Sturmian bounds for H₁₂¹¹⁺ as an icosahedron

Nuclei 1–12 (charge 1) are 1.5 from the origin along the cyclic shifts of (0,±2,±(√5+1)). They are held fixed. An electron in ℝ³, at distances r₁, …, r₁₂ from them, has H = −½Δ − 1/r₁ − … − 1/r₁₂ in atomic units. We enclose its ground energy E.

Bounds are rounded outwards (lower ones down, upper ones up). Gaps come from the printed bounds.

The point group Ih makes all 12 sites equivalent. The table gives the distances Rᵢⱼ, the potential of the other charges Zⱼ, and ⟨H⟩ (rounded up) in each nucleus's own 1s orbital. Distances, overlaps and matrices are shown rounded, but used unrounded.
site | to 1–12 | Σ Zⱼ/Rᵢⱼ | 1s energy
1 | 1.58 (×5), 2.55 (×5), 3 | 5.46 | −5.56
Site 1 gives E ≤ −5.56, and merging all 12 units of charge gives E ≥ −72.

In the inner product of −½Δ + k²/2, k/rᵢ = Σₙ Pᵢₙ/n, where Pᵢₙ projects on the n² Sturmians of shell n about site i (hydrogen orbitals, all with exponent k). So H ≥ −k²/2 exactly when K = Σ ZᵢPᵢₙ/n is at most k (Birman–Schwinger). Past shell N, replacing 1/n by 1/(N+1) raises K and gives a lower bound on E, while replacing it by 0 gives an upper bound. As Σₙ Pᵢₙ = 1, either leaves a finite matrix.

For N = 1, K ≤ 6 + ½Σ ZᵢPᵢ₁, and that sum's nonzero eigenvalues are those of Mᵢⱼ = S(Rᵢⱼ)Zⱼ, with the overlap S(R) = (1+kR)e^(−kR). For a positive v, the top one lies between the least and greatest (Mv)ᵢ/vᵢ (Collatz–Wielandt). At k = 6.6, S(1.58) = 0.00034 and the rest are under 0.0005. Each row sums to 1 + 5×0.00034 + …, which unrounded is at most 1.002. So K ≤ 6 + 1.002/2 ≤ 6.6, and E ≥ −21.78.
For the upper bound, K ≥ Σ ZᵢPᵢ₁. At k = 2, S(1.58) = 0.177, S(2.55) = 0.037 and S(3) = 0.017. Each row sums to 1 + 5×0.177 + 5×0.037 + 0.017, which unrounded is at least 2.088. So K reaches 2.088 ≥ 2, and E ≤ −2.

For N = 2, K ≤ 4 + Σ Zᵢ(2Pᵢ₁/3 + Pᵢ₂/6). The ground state is positive, hence symmetric, which leaves 3 functions: the 1s, the 2s and the 2p that points away from the centroid, each summed over equivalent sites and divided by the root of their number. With w = kR, overlaps along a bond are e^(−w) times −2w²/3 (1s, 2s), 1+w−2w²/3+w³/3 (2s, 2s), 2w(1+w)/3 (1s, facing 2p), w(1+w−w²)/3 (2s, facing 2p), 1+w−w³/3 (parallel 2pσ) and 1+w+w²/3 (2pπ). At k = 4.7, let G be the Gram matrix, and d be 4.7 − 4 divided by 2Zᵢ/3 or Zᵢ/6. Then G ≤ diag(d) proves K ≤ k.
G | 1s | 2s | 2p | d
1s | 1.026 | −0.114 | −0.069 | 1.05
2s | −0.114 | 1.340 | 0.197 | 4.2
2p | −0.069 | 0.197 | 1.178 | 4.2
diag(d) − G has the positive pivots 0.0242, 2.33 and 2.71, so E ≥ −11.045.

More shells, with k tuned, give these bounds in interval arithmetic. Only functions invariant under Ih are needed, as the ground state is positive.
N | functions | tail 12/(N+1) | lower | upper | gap/(−E) | time
1 | 1 | 6 | −21.2 | −2.0 | 273% | 10 ms
2 | 3 | 4 | −11.0 | −3.5 | 107% | 10 ms
3 | 6 | 3 | −7.86 | −4.95 | 41% | 10 ms
4 | 10 | 12/5 | −7.20 | −6.12 | 15% | 10 ms
6 | 22 | 12/7 | −7.046 | −6.970 | 1.1% | 10 ms
8 | 42 | 4/3 | −7.035 | −7.015 | 0.28% | 20 ms
12 | 109 | 12/13 | −7.0295 | −7.0240 | 0.078% | 40 ms
16 | 224 | 12/17 | −7.0285 | −7.0265 | 0.028% | 0.2 s
20 | 400 | 4/7 | −7.0282 | −7.0271 | 0.016% | 0.5 s
From N = 12 to 20 the gap falls like N^−3.2. The upper bound passes site 1's −5.56 by N = 4. An uncertified Ritz calculation in 552 Gaussians gives −7.0277.

A cut only misprices the weight beyond it. Here, uncertified, are the N = 20 trial state's weights ⟨Pᵢₙ⟩ in percent, the Gaussians' ⟨1/rᵢ⟩ = −∂E/∂Zᵢ, and the same derivative of the N = 2 lower bound.
site | n=1 | 2 | 3 | 4 | 5 | 6 | n>6 | ⟨1/rᵢ⟩ | at N=2
1 | 3.8 | 12.6 | 25.2 | 29.3 | 19.2 | 7.4 | 2.5 | 0.650 | 1.77
So ⟨−½Δ⟩ ≈ −7.028 + 12×0.650 ≈ 0.77.

Multiplying every length by t, at N = 20, with the nuclear repulsion U ≥ 32.77/t:
t | E | gap/(−E) | E + U at least
0.25 | [−21.8109, −21.8098] | 0.0050% | 109
0.5 | [−12.74392, −12.74307] | 0.0067% | 52.7
0.75 | [−9.04714, −9.04621] | 0.010% | 34.6
1 | [−7.0282, −7.0271] | 0.016% | 25.7
1.25 | [−5.7530, −5.7517] | 0.023% | 20.4
1.5 | [−4.8736, −4.8721] | 0.031% | 16.9
2 | [−3.7388, −3.7367] | 0.056% | 12.6
E rises with t (Lieb–Simon), so each row's lower bound holds out to the next, starting from −72 at t = 0. That keeps E + U above hydrogen's −0.5 for all t ≤ 2.